Is there a gap in a qutrit chain with the moves 01 ↔ 10, 02 ↔ 20 and 11 ↔ 22?

Each site of an infinite chain has the states |0⟩, |1⟩, |2⟩, and H = Σhᵢ, where hᵢ acts on 2 consecutive sites as P₁ + P₂ + P₃ + P₄, with orthogonal projectors on
P₁: |01⟩ − 2|10⟩
P₂: |02⟩ − 2|20⟩
P₃: 2|11⟩ − |22⟩
P₄: |12⟩
Bound Δ, the infimum of the positive spectrum over all finite defects and domain walls between zero-energy states.

All bounds are rounded outwards (lower ones down, upper ones up). The percentage width comes from the printed bounds, as does the percentage after “at least”, which is rounded down.

The moves conserve the count N(1) + N(2). Up to period 3, the repeating pattern on which no term acts is 0.

Upper bounds. H maps a finite defect in such patterns only to other shapes and positions of it, and any positive level among these is at least Δ (z is the Bloch phase per step, tried at ±1). A search of hundreds of defects for low levels gave this example:
- …000 1 000… only hops, in steps of 1. On it 5H = 5 − 2z − 2z⁻¹. At z = 1 this is 1/5.

On 3 sites, h₁+h₂ splits the strings on which it acts into connected classes:
001 010 100 (and 2 more with this spectrum): [[1,−2,0], [−2,5,−2], [0,−2,4]]/5, eigenvalues 0, 3/5, 7/5
011 022 101 110 202 220: [[5,−2,−2,0,0,0], [−2,2,0,0,−2,0], [−2,0,5,−2,0,0], [0,0,−2,8,0,−2], [0,−2,0,0,5,−2], [0,0,0,−2,−2,5]]/5, eigenvalues 0, 3/5 (×2), 7/5 (×2), 2
012 102 120: [[6,−2,0], [−2,5,−2], [0,−2,9]]/5, eigenvalues 3/5, 7/5, 2
111 122 221 (and 1 more with this spectrum): [[8,−2,−2], [−2,6,0], [−2,0,1]]/5, characteristic polynomial (x − 1)(25x² − 50x + 4), eigenvalues (5 − √21)/5, 1, (5 + √21)/5
121 (and 1 more with this spectrum): 1

A short certificate, checked exactly, is M = 0.45{h₁,h₂} + 0.35{h₂,h₃} + 0.2{h₃,h₄} + 0.6{h₁,h₃} + 0.4{h₂,h₄} + {h₁,h₄} + ΣᵢΣ_P aᵢ(P) Pᵢ ≥ 0, where h = ΣP:
projector | a₁, a₂, a₃, a₄ | 1 − Σa
P₁, P₂ | 0.2, 0.3, 0.22, 0.09 | 0.19
P₃ | −0.1, 0.3, 0.4, 0.21 | 0.19
P₄ | −0.2, 0.3, 0.4, 0.31 | 0.19
The anticommutators have total weight 1 at each distance up to 3, as in H², and farther terms commute and have products ≥ 0. So the translates of M add up to at most H² − 0.19H, and Δ ≥ 0.19.

Lower bounds. Let εₘ be the least nonzero level of m consecutive terms with open ends. Terms more than 1 apart commute, so their products are ≥ 0, and ‖h‖ ≤ 1. Squaring the block and adding its translates, as Knabe did, then gives Δ ≥ (mεₘ − 1)/(m − 1), which no length below makes positive. More flexibly, a semidefinite program makes Σᵢⱼhᵢhⱼ/(m − |i − j|) − γΣhᵢ/m + Y⊗1 − 1⊗Y ≥ 0 on the block, where Y acts on the excited states of m − 1 terms, within each class of strings that they connect. Over all translates Y cancels and only distant products are missing, so H² ≥ γH and Δ ≥ γ.
m | largest matrix | εₘ ≥ | in the class of | unknowns in Y | γ | seconds
2 | 6 | 0.0834 | 111 | 4 | fails (≈ −0.83) | 0.01
3 | 12 | 0.0682 | 0111 | 44 | 0.199999 | 0.05
4 | 30 | 0.0638 | 00111 | – | not run | 0.01
5 | 90 | 0.0624 | 000111 | – | not run | 0.04
6 | 210 | 0.0620 | 0000111 | – | not run | 0.1

What mattered at m = 3. Each version of that inequality is limited by a worst block state (uncertified), whose products at distance 0, 1, … add up to about the best γ, in units of its energy. With Y = 0 it has 5, 52, 43% of its energy on successive terms (averaged over degenerate states), whereas Y forces equal shares.
version | % of its energy in the leading parts of h | products by distance | γ
Y = 0 | P₃: 68, P₄: 27, P₁: 3, P₂: 2 | 1.000, −1.408, 0.040 | none
no products beyond distance 1 | P₂: 48, P₁: 27, P₃: 13, P₄: 12 | 1.000, −0.846 | 0.154
full | P₁: 55, P₂: 45 | 1.000, −0.800, ≈0 | 0.199999

So 0.199999 ≤ Δ ≤ 1/5, a width of under 0.001% of the upper bound. The level ε₆ ≤ 0.0621, with <1, <1, 2, 8, 50, 40% of its energy on successive terms (averaged over its degenerate states), lies at least 68% below Δ: the ends put it inside the bulk gap.